Random springs in a harmonic pyrochlore lattice: the zero-point energy

Atoms of mass 1 on the infinite pyrochlore lattice (corner-sharing tetrahedra) have one displacement x each. A site has 6 neighbours. A bond costs ½K(x_i − x_j)², with K = 1. Independently, with probability 1/4, each bond has its stiffness multiplied by 1/9.
Bound the quantum ground-state energy per atom, e, with ħ = 1.

Bounds and ranges, including those in percent, are rounded outwards (lower ends down, upper ends up). Gaps and other percentages come from the printed bounds.

Let ξ = 1 or 1/9 be the factor on a bond's stiffness, so that ξ_k = ⟨ξᵏ⟩ = 7/9, 61/81, 547/729, 4921/6561, 44287/59049. With D the force-constant matrix in mass-weighted coordinates, e = ½ tr √D per atom. This is 1.18798 to 1.18802 if every ξ = 1, and 0.39599 to 0.39601 if every ξ = 1/9. It is jointly concave in the ξ's and, as a trace norm, jointly convex in their square roots. By Jensen's inequality, the uniform crystal with ξ = 7/9 gives e ≤ 1.0478, and that with ξ = 25/36 = ⟨√ξ⟩² gives e ≥ 0.9899. The latter is also the energy of two pure domains, up to rounding.

At most μ₀ = 1 mode per atom can have ω > 0. The moments μ_k = tr Dᵏ per atom are sums over closed walks on the springs. Staying on one has the weight K(1/m_i + 1/m_j), and stepping to another at the same atom ±K/m. Using one bond j times brings a factor ξ_j:
μ₁ = 6ξ₁ = 14/3
μ₂ = 12ξ₂ + 30ξ₁² = 734/27
μ₃ = 24ξ₃ + 180ξ₁ξ₂ + 108ξ₁³ = 42344/243
μ₄ = 48ξ₄ + 480ξ₁ξ₃ + 270ξ₂² + 1404ξ₁²ξ₂ + 180ξ₁⁴ = 2569178/2187
μ₅ = 96ξ₅ + 1200ξ₁ξ₄ + 1500ξ₂ξ₃ + 4860ξ₁²ξ₃ + 5400ξ₁ξ₂² + 6120ξ₁³ξ₂ − 720ξ₁⁵ ≈ 8171.223

Now 2e sums ω over the modes, and μ_k sums ω²ᵏ. By Hölder's inequality, e ≤ ½√(μ₀μ₁) ≤ 1.0802 and e ≥ ½√(μ₁³/μ₂) ≥ 0.9667. Polynomials that are nonnegative for ω ≥ 0 and have no odd power beyond ω, summed over the modes, do better:
(ω − 1.5)²(ω − 2.5)²(ω² + 8ω + 19.75) = ω⁶ − 20.75ω⁴ + 238.1875ω² − 480ω + 277.734375 ≥ 0, so 960e ≤ 277.734375μ₀ + 238.1875μ₁ − 20.75μ₂ + μ₃, or e ≤ 1.0411.
ω(ω − 2)²(ω − 2.5)²(404ω³ + 3636ω² + 11821ω + 14580) = 404ω⁸ − 8682ω⁶ + 72845.25ω⁴ − 360575ω² + 364500ω ≥ 0, so 729000e ≥ 360575μ₁ − 72845.25μ₂ + 8682μ₃ − 404μ₄, or e ≥ 1.0159.

Such polynomials with n double roots need the moments up to μ_2n, and the best roots are Gauss nodes. The moments are exact, from an expansion in the fluctuations of ξ with the listed number of terms.
n | μ_2n/μ_(2n−1) | terms | e ≥ | e ≤ | gap/upper bound | seconds from n − 1 to n
2 | 6.74 | 214 | 1.0194 | 1.0408 | 2.1% | 0.004
3 | 7.11 | 2304 | 1.0306 | 1.0369 | 0.61% | 0.01
4 | 7.31 | 23709 | 1.03362 | 1.03606 | 0.24% | 0.1
5 | 7.44 | 238175 | 1.03462 | 1.03579 | 0.11% | 1
6 | 7.53 | 2376592 | 1.03506 | 1.03568 | 0.060% | 15
In all, 1.03506 ≤ e ≤ 1.03568.

The random mixture lies 4.54% to 4.62% above two pure domains. At other probabilities, with n = 5:
probability | μ₁ | μ₂ | e ≥ | e ≤ | excess over domains
0.1 | 82/15 | 4822/135 | 1.12872 | 1.12954 | 1.79% to 1.88%
0.5 | 10/3 | 46/3 | 0.85733 | 0.85953 | 8.2% to 8.6%
0.75 | 2 | 58/9 | 0.6455 | 0.6495 | 8.6% to 9.4%
0.9 | 1.2 | 38/15 | 0.4989 | 0.5031 | 4.9% to 5.9%